Orientation of ⁴⁰Ca⁸⁰Se in 6 kV/cm and 20 GW/cm²

Treat ⁴⁰Ca⁸⁰Se as a rigid linear rotor with B = 3.004 GHz. A static field of 6 kV/cm acts on its dipole of 10.12 D, and a nonresonant laser of 20 GW/cm², polarized along that field, acts on its polarizability anisotropy of 12 Å³ (B3LYP/def2-TZVPPD). The coupling is 0.5034 GHz per D·kV/cm and 0.3163 GHz per Å³·GW/cm². In units of B, rounded, with constants dropped and nuclear spin ignored,

H = J² − 10.2 cos θ − 25.3 cos²θ,

where θ is the angle between axis and field. The angular momentum J has projection M = 0 on the field. Bound the lowest energy E in this sector, and its ⟨cos θ⟩. All claims are about this model, not about experiment.

Bounds, including derived ones and the tabulated min U and max U, are rounded outwards (lower ones down, upper ones up). Slacks come from the printed numbers.

Put c = cos θ and write the state's θ dependence as f(c). Then H takes f to −(1 − c²)f″ + 2cf′ + (−10.2c − 25.3c²)f. Dropping the derivatives gives E ≥ −35.50, from c = 1. The field-free state f = 1 has ⟨c⟩ = 0 and ⟨c²⟩ = 1/3, so E ≤ −8.43.

For f = exp(∫W dc) the local energy is

U = −10.2c − 25.3c² + 2cW − (1 − c²)(W′ + W²),

and Barta's inequalities put E between its least and greatest values on [−1, 1]. The least is concave in W, so finding a good polynomial W is a convex problem.

W = 5.0368 gives U ≈ −25.3693542 − 0.1264c + 0.0693542c², with minimum −25.426946 at c = 0.91.

W = 5.040435 − 0.003598c gives U ≈ −25.40238699 − 0.08285903c + 0.09517804c² − 0.03627097c³ + 1.295×10⁻⁵ c⁴, with minima −25.4263268 at c = 0.81 and −25.4263260 at c = 1.

W = 5.0423336 − 0.0075181c + 0.0020559c² gives U ≈ −25.417610034 − 0.043627064c + 0.081784245c² − 0.067563024c³ + 0.020785362c⁴ − 3.0913×10⁻⁵ c⁵ + 4.227×10⁻⁶ c⁶, with minima −25.42626328 at c = 0.68 and −25.42626334 at c = 0.95.

In the table, Ritz's upper bound uses a polynomial f of one degree more than W. Degree 25 gives E ≤ −25.42625516, which is 17.0 below the field-free state's energy. Slack is the distance from min U up to that bound, relative to 17.0. The moments are those of the dual optimum, an uncertified distribution on the lowest points of U.

degree of W | min U | slack | max U | Ritz | ⟨c⟩ | ⟨c²⟩ | time
0 | −25.42695 | 0.0041% | −25.17 | −17.1 | 0.906 | 0.820 | 30 ms
1 | −25.426327 | 0.00042% | −25.18 | −22.2 | 0.901 | 0.821 | 60 ms
2 | −25.4262634 | 4.8×10⁻⁵% | −25.20 | −24.43 | 0.901 | 0.821 | 90 ms
3 | −25.4262566 | 8.5×10⁻⁶% | −25.21 | −25.18 | 0.901 | 0.821 | 100 ms

The state of degree 25 has ⟨c⟩ = 0.901 and ⟨c²⟩ = 0.821. Altogether −25.4262566 ≤ E ≤ −25.42625516, or about −76.38 GHz for ⁴⁰Ca⁸⁰Se. Barta's lower bound is closer than Ritz's upper one in every row. The constant W = 10.2/2 would make U flat, and the bound exact, if the cos²θ coupling were W² ≈ 26.0 in place of 25.3.

E is concave in the coupling x = 10.2 of cos θ, with slope −⟨cos θ⟩. Lower bounds on either side (each from its own W), with the Ritz bound at x (rounded up), therefore enclose the slope. W of degree 0 gives E ≥ −25.3364 at x = 10.1 and E ≥ −25.5176 at 10.3, so (−25.3364 + 25.4262)/0.1 ≤ ⟨cos θ⟩ ≤ (−25.4262 + 25.5176)/0.1, or 0.898 ≤ ⟨cos θ⟩ ≤ 0.914. W of degree 1 gives E ≥ −25.33621 at x = 10.1 and E ≥ −25.51646 at 10.3, so (−25.33621 + 25.42625)/0.1 ≤ ⟨cos θ⟩ ≤ (−25.42625 + 25.51646)/0.1, or 0.9004 ≤ ⟨cos θ⟩ ≤ 0.9021. W of degree 3 gives E ≥ −25.3992344 at x = 10.17 and E ≥ −25.4532799 at 10.23, so (−25.3992344 + 25.4262551)/0.03 ≤ ⟨cos θ⟩ ≤ (−25.4262551 + 25.4532799)/0.03, or 0.90069 ≤ ⟨cos θ⟩ ≤ 0.90083. The mean dipole of ⁴⁰Ca⁸⁰Se along the field is between 9.1149 and 9.1164 D.

Gaps and ratios use the printed bounds unless stated. Intermediate decimals and uncertified values are each rounded from full precision. The final lower bound is the table's at degree 3.